Exactly solvable pieces for the mixed-spin (1/2, 1) Heisenberg model on the rhombus-decorated diamond lattice

Spins 1/2 (A sites) and 1 (B sites) sit on the infinite diamond lattice with every bond replaced by two paths of two bonds. Its 3D cell has ten sites (A1, A2, B1 to B8), and B7(0,0,−1) is B7 shifted by (0,0,−1) cells. Each cell's 16 bonds are equivalent, with J = 1: A1–B1, A1–B2, A1–B3, A1–B4, A1–B5, A1–B6, A1–B7(0,0,−1), A1–B8(0,1,0), A2–B1, A2–B2, A2–B3(0,−1,0), A2–B4(0,0,1), A2–B5(−1,0,0), A2–B6(−1,0,0), A2–B7, A2–B8.
H = Σ J Sᵢ·Sⱼ counts each bond once, with ħ = 1. Bound the ground-state energy per site, e.

Decimal bounds are rounded outwards (lower ones down, upper ones up). Gaps and percentages come from the printed numbers.

Let c be the mean of ⟨S·S⟩ over the bonds. There are 8/5 bonds per site, so e = (8/5)c. An operator inequality on a small piece, averaged over its symmetry copies, constrains c in any state. Minimizing e under such constraints gives a lower bound. A piece's sites are numbered as listed, and a sum of spins shares its letter with its quantum number.

Single bonds allow −1 ≤ c ≤ 1/2 for spins 1/2 and 1, so e ≥ −8/5, with the optimum c = −1.

Stars.
(a) On the eight-arm star {A1, B1, B2, B3, B4, B5, B6, B7(0,0,−1), B8(0,1,0)}, K = S₂+…+S₉ and T = S₁+K give S₁·K = (1/2)T(T+1) − (1/2)K(K+1) − 3/8, with minimum −9/2 at (K, T) = (8, 15/2) (next −4 at (7, 13/2), then −7/2 at (6, 11/2)). Its eight bonds give 8c ≥ −9/2, which the last optimum's −8 violates.
By (a), e = (1/5)(8c) ≥ −9/10, now at c = −9/16.

Complete multipartite pieces.
(b) On the square {A1, A2, B1, B2} (opposite corners first), K = S₁+S₂, L = S₃+S₄ and T = K+L give K·L = (1/2)T(T+1) − (1/2)L(L+1) − (1/2)K(K+1), with minimum −3 at (K, L, T) = (1, 2, 1) (next −2 at (1, 1, 0)). Its four bonds give 4c ≥ −3, which the last optimum's −9/4 satisfies.
They gain nothing, as c = −9/16 still satisfies the one inequality kept for these pieces.

Trial states give upper bounds.
Put B1, B2, B3, B4, B5, B6, B7 and B8 down and A1 and A2 up in every cell. Then 16 of 16 bonds are antiparallel, so c = −1/2 and e ≤ −4/5 = −0.8.
On each antiparallel bond, with i up and j down, now apply exp(−2iθ SˣᵢSʸⱼ), and write s = sin θ, u = cos θ. These gates commute, and a partner of spin S shortens a site's mean spin by u^(2S). Summing 2S over a site's partners gives m = 16 (A1, A2) and 2 (B1, B2, B3, B4, B5, B6, B7, B8). With g = uᵐ⁻¹, a gated bond's ⟨S·S⟩ is multiplied by gᵢgⱼ + s(gᵢ + gⱼ):
  c = −(1/2)u¹⁶ − (1/2)su − (1/2)su¹⁵
At s = 0.12, c ≈ −0.5586 and e ≤ −0.8937.

Each row keeps the pieces above it, except in the last column. Gaps run from the exact fractions above to the −0.8937 of the gated state, relative to its magnitude.
pieces added | inequalities kept for these pieces (the strongest for each left side) | e ≥ | gap | e ≥ from these and single bonds
single bonds | 2 | −1.6000 | 79% | −1.6000
stars | 1 | −0.9000 | 0.70% | −0.9000
complete multipartite pieces | 1 | −0.9000 | 0.70% | −1.2000
The last column also rests on:
  for complete multipartite pieces, e = (2/5)(4c) ≥ −6/5

So −0.9000 ≤ e ≤ −0.8937.